The Jordan–Wigner solution of an XY model with three-spin terms on a square

Each site has a spin ½ with Pauli matrices X, Y, Z, and a string is a product of these. Enclose the lowest eigenvalue E₀ of
  (a) H = −2X₁X₂ − 2X₂X₃ − 2X₃X₄ − 2X₁X₄ − Y₁Y₂ − Y₂Y₃ − Y₃Y₄ − Y₁Y₄ − X₁Z₂X₃ − X₂Z₃X₄ − X₁X₃Z₄ − Z₁X₂X₄
  (b) H = −3X₁X₂ − 3X₂X₃ − 3X₃X₄ − 3X₁X₄ − Y₁Y₂ − Y₂Y₃ − Y₃Y₄ − Y₁Y₄ + X₁Z₂X₃ + X₂Z₃X₄ + X₁X₃Z₄ + Z₁X₂X₄

Bounds, including intermediate ones, are rounded outwards (lower ones down, upper ones up). Percentages come from the rounded numbers as printed.

(a) Let aⱼ = Z₁⋯Zⱼ₋₁Xⱼ and bⱼ = Z₁⋯Zⱼ₋₁Yⱼ, which all anticommute and square to 1. The parity Π = Z₁Z₂Z₃Z₄ commutes with H. Then X₁X₂ = ia₂b₁, X₂X₃ = ia₃b₂, X₃X₄ = ia₄b₃, X₁X₄ = −ia₁b₄Π, Y₁Y₂ = ia₁b₂, Y₂Y₃ = ia₂b₃, Y₃Y₄ = ia₃b₄, Y₁Y₄ = −ia₄b₁Π, X₁Z₂X₃ = ia₃b₁, X₂Z₃X₄ = ia₄b₂, X₁X₃Z₄ = −ia₁b₃Π, Z₁X₂X₄ = −ia₂b₄Π. So H = Σ Mⱼₖ iaⱼbₖ in each sector. Rotating the a's and the b's separately makes M diagonal, so the levels are Σ ±ε over its singular values ε. The level −Σε has Π = sign det M, and each change of a sign flips Π.

For Π = 1, M = [[0, −1, 1, 2], [−2, 0, −1, 1], [−1, −2, 0, −1], [1, −1, −2, 0]] and MMᵀ = [[6, 1, 0, −1], [1, 6, 1, 0], [0, 1, 6, 1], [−1, 0, 1, 6]], with characteristic polynomial x⁴ − 24x³ + 212x² − 816x + 1156 = (x² − 12x + 34)². Its roots x = ε² give
  ε² = 6 − √2, so 2.141 < ε < 2.142, twice
  ε² = 6 + √2, so 2.722 < ε < 2.723, twice
As det M = 34, no mode need be excited. The lowest level is at least −2.142 − 2.142 − 2.723 − 2.723 = −9.73 and at most −9.726.

For Π = −1, M = [[0, −1, −1, −2], [−2, 0, −1, −1], [−1, −2, 0, −1], [−1, −1, −2, 0]] and MMᵀ = [[6, 3, 4, 3], [3, 6, 3, 4], [4, 3, 6, 3], [3, 4, 3, 6]], with characteristic polynomial x⁴ − 24x³ + 148x² − 336x + 256 = (x − 16)(x − 4)(x − 2)². Its roots x = ε² give
  ε² = 16, so ε = 4
  ε² = 4, so ε = 2
  ε² = 2, so ε = √2, twice
As det M = −16, no mode need be excited. The lowest level is −√2 − √2 − 2 − 4 = −6 − 2√2 ≈ −8.8284.

So −9.730 ≤ E₀ ≤ −9.726, and the ground state has Π = 1. The term-by-term bound, −16, is 64% deeper than this lower bound.

(b) For Π = 1, M = [[0, −1, −1, 3], [−3, 0, −1, −1], [1, −3, 0, −1], [1, 1, −3, 0]] and MMᵀ = [[11, −2, 0, 2], [−2, 11, −2, 0], [0, −2, 11, −2], [2, 0, −2, 11]], with characteristic polynomial x⁴ − 44x³ + 710x² − 4972x + 12769 = (x² − 22x + 113)². Its roots x = ε² give
  ε² = 11 − 2√2, so 2.858 < ε < 2.859, twice
  ε² = 11 + 2√2, so 3.718 < ε < 3.719, twice
As det M = 113, no mode need be excited. The lowest level is at least −2.859 − 2.859 − 3.719 − 3.719 = −13.156 and at most −13.152.

For Π = −1, M = [[0, −1, 1, −3], [−3, 0, −1, 1], [1, −3, 0, −1], [−1, 1, −3, 0]] and MMᵀ = [[11, −4, 6, −4], [−4, 11, −4, 6], [6, −4, 11, −4], [−4, 6, −4, 11]], with characteristic polynomial x⁴ − 44x³ + 590x² − 3100x + 5625 = (x − 25)(x − 9)(x − 5)². Its roots x = ε² give
  ε² = 25, so ε = 5
  ε² = 9, so ε = 3
  ε² = 5, so ε = √5, twice
As det M = −75, no mode need be excited. The lowest level is −√5 − √5 − 3 − 5 = −8 − 2√5 ≈ −12.4721.

So −13.156 ≤ E₀ ≤ −13.152, and the ground state has Π = 1. The term-by-term bound, −20, is 52% deeper than this lower bound.